Weighted Anderson clusters for the spin-(1, ½, ½) Heisenberg bond-alternating diamond chain

Each cell n ∈ ℤ has spins aₙ, bₙ and cₙ of lengths 1, ½ and ½ (ħ = 1), and

H = Σₙ [aₙ·bₙ + aₙ·cₙ + 0.25 (bₙ·aₙ₊₁ + cₙ·aₙ₊₁) + 1.5 bₙ·cₙ].

Bound the ground-state energy per cell, e, by sharing each coupling among its copies in a finite cluster, equally and then optimally.

Gaps come from the printed, rounded bounds.

If the translates of K add up to H, then e is at least K's lowest level. All bounds are verified and rounded outwards. On the consecutive sites a₁, b₁, c₁, a₂ (written a₁…a₂), equal shares give

K = a₁·b₁ + a₁·c₁ + (1/4) (b₁·a₂ + c₁·a₂) + (3/2) b₁·c₁.

For total spin 1, with a₁ + b₁ and a₁ + b₁ + c₁ of lengths (½, 0), (½, 1), (3/2, 1) or (3/2, 2), the matrix is [[−13/8, √2/6, 1/6, 0], [√2/6, −7/8, √2/8, √10/24], [1/6, √2/8, −1, √5/24], [0, √10/24, √5/24, 1]]. The sectors of K begin at −1.125 for total spin 0 (2 multiplets), −1.7125 for 1 (4), −1.125 for 2 (3) and 1.625 for 3 (1). The lowest is a root of 512λ³ + 704λ² − 648λ − 603. So e ≥ −1.713.

On a₁…a₃, equal shares give

K = (1/2) (a₁·b₁ + a₂·b₂ + a₁·c₁ + a₂·c₂) + (1/8) (b₁·a₂ + b₂·a₃ + c₁·a₂ + c₂·a₃) + (3/4) (b₁·c₁ + b₂·c₂).

The lowest sectors of K begin at −1.419 for total spin 0 (13 multiplets), −1.693 for 1 (30), −1.419 for 2 (29) and −1.125 for 3 (17). So e ≥ −1.693.

The lowest multiplet has ⟨a₁·b₁⟩ = −0.985 and ⟨a₂·b₂⟩ = −0.944; ⟨a₁·c₁⟩ = −0.985 and ⟨a₂·c₂⟩ = −0.944; ⟨b₁·a₂⟩ = −0.19 and ⟨b₂·a₃⟩ = −0.36; ⟨c₁·a₂⟩ = −0.19 and ⟨c₂·a₃⟩ = −0.36. To first order, moving part of a positive coupling to a copy with a higher mean raises the level. Optimizing and rounding gives

K = 0.15 a₁·b₁ + 0.85 a₂·b₂ + 0.15 a₁·c₁ + 0.85 a₂·c₂ + 0.15 b₁·a₂ + 0.1 b₂·a₃ + 0.15 c₁·a₂ + 0.1 c₂·a₃ + 0.15 b₁·c₁ + 1.35 b₂·c₂.

The lowest sectors of K begin at −1.554 for total spin 0, −1.6780 for 1, −1.514 for 2 and −1.205 for 3. So e ≥ −1.6780. This cluster's −1.6776 in the table below uses the shares before rounding.

Matrix-product states of bond dimension χ give e ≤ −1.412 (χ = 2), −1.6617 (χ = 4), −1.6691 (χ = 8) and −1.6692 (χ = 16 to 48). For 10 of the 21 clusters tried, picked by their results, the table has the lower bound with equal shares, that level's total spin, and the bound with optimized shares. A gap is the distance to −1.6692 as a fraction of |e| ≈ 1.6692.

cluster | spins | states | equal shares | total spin | gap | optimized | gap | time
a₁…a₂ | 4 | 36 | −1.713 | 1 | 2.6% | −1.713 | 2.6% | 0.01 s
c₁…a₃ | 5 | 72 | −1.724 | ½ | 3.3% | −1.713 | 2.6% | 0.01 s
a₁…c₂ | 6 | 144 | −1.713 | 0 | 2.6% | −1.713 | 2.6% | 0.01 s
a₁…a₃ | 7 | 432 | −1.693 | 1 | 1.4% | −1.6776 | 0.50% | 0.05 s
c₁…a₄ | 8 | 864 | −1.690 | ½ | 1.2% | −1.6776 | 0.50% | 0.1 s
b₁…a₄ | 9 | 1728 | −2.155 | 1 | 29% | −1.6776 | 0.50% | 0.8 s
b₁…b₄ | 10 | 3456 | −2.160 | ½ | 29% | −1.6756 | 0.38% | 0.4 s
c₁…c₄ | 10 | 3456 | −1.686 | ½ | 1.0% | −1.6746 | 0.32% | 0.3 s
a₁…a₄ | 10 | 5184 | −1.685 | 1 | 0.95% | −1.6713 | 0.13% | 0.3 s
a₁…b₄ | 11 | 10368 | −1.694 | ½ | 1.5% | −1.6713 | 0.13% | 2 s

So −1.6713 ≤ e ≤ −1.6692. The lower bound comes from the row a₁…a₄, by a separate certificate that is not printed. Optimized, a₁…a₃ already beats the −1.685 of ten spins with equal shares. The cluster b₁…b₄, which cuts a₁·b₁, a₁·c₁ on the left and a₄·c₄, b₄·a₅, b₄·c₄ on the right, leaves an optimized gap of 0.0064, which is 3.0 times the 0.0021 of a₁…a₄, which cuts b₀·a₁, c₀·a₁ on the left and a₄·b₄, a₄·c₄ on the right. On b₁…a₄ optimizing gains 0.4774. With the rest kept equal, reweighting aₙ·bₙ and aₙ·cₙ alone recovers 1% of the unrounded gain; bₙ·aₙ₊₁ and cₙ·aₙ₊₁ alone, 6%; bₙ·cₙ alone, 99% (separate gains need not add up).

On a₁…a₄, the rounded shares below, listed from left to right, prove e ≥ −1.6714. This cluster's −1.6713 in the table above uses the shares before rounding. At the optimum, some state of the lowest level gives all copies of a term one mean. The means are uncertified.

term | copies' means at equal shares | new shares | common mean at the optimum | trial state
aₙ·bₙ | −0.99, −0.97, −0.94 | 0.03, 0.5, 0.47 | −0.973 | −0.977
aₙ·cₙ | −0.99, −0.97, −0.94 | 0.03, 0.5, 0.47 | −0.973 | −0.977
bₙ·aₙ₊₁ | −0.18, −0.20, −0.36 | 0.07, 0.12, 0.06 | −0.198 | −0.182
cₙ·aₙ₊₁ | −0.18, −0.20, −0.36 | 0.07, 0.12, 0.06 | −0.198 | −0.182
bₙ·cₙ | 0.25, 0.25, 0.25 | −0.04, 0.76, 0.78 | 0.250 | 0.250

Periodic rings have the uncertified energies per cell −1.7125 for 2 cells (below [−1.6713, −1.6692]), −1.6775 for 3 (below) and −1.671207 for 4 (inside).

With coupling J on bₙ·cₙ, the cluster a₁…a₃ has these rounded best shares. The upper bounds use χ ≤ 16.

J | equal-share bound | shares of aₙ·bₙ | aₙ·cₙ | bₙ·aₙ₊₁ | cₙ·aₙ₊₁ | bₙ·cₙ | e ≥ | e ≤
0.375 | −1.974 | 0.15, 0.85 | 0.15, 0.85 | 0.15, 0.1 | 0.15, 0.1 | 0.1875, 0.1875 | −1.9593 | −1.9505
0.75 | −1.881 | 0.15, 0.85 | 0.15, 0.85 | 0.15, 0.1 | 0.15, 0.1 | −0.4, 1.15 | −1.8655 | −1.8567
2.25 | −1.6875 | 0.5, 0.5 | 0.5, 0.5 | 0.125, 0.125 | 0.125, 0.125 | 1.125, 1.125 | −1.6875 | −1.687499
3 | −2.25 | 0.5, 0.5 | 0.5, 0.5 | 0.125, 0.125 | 0.125, 0.125 | 1.5, 1.5 | −2.25 | −2.249999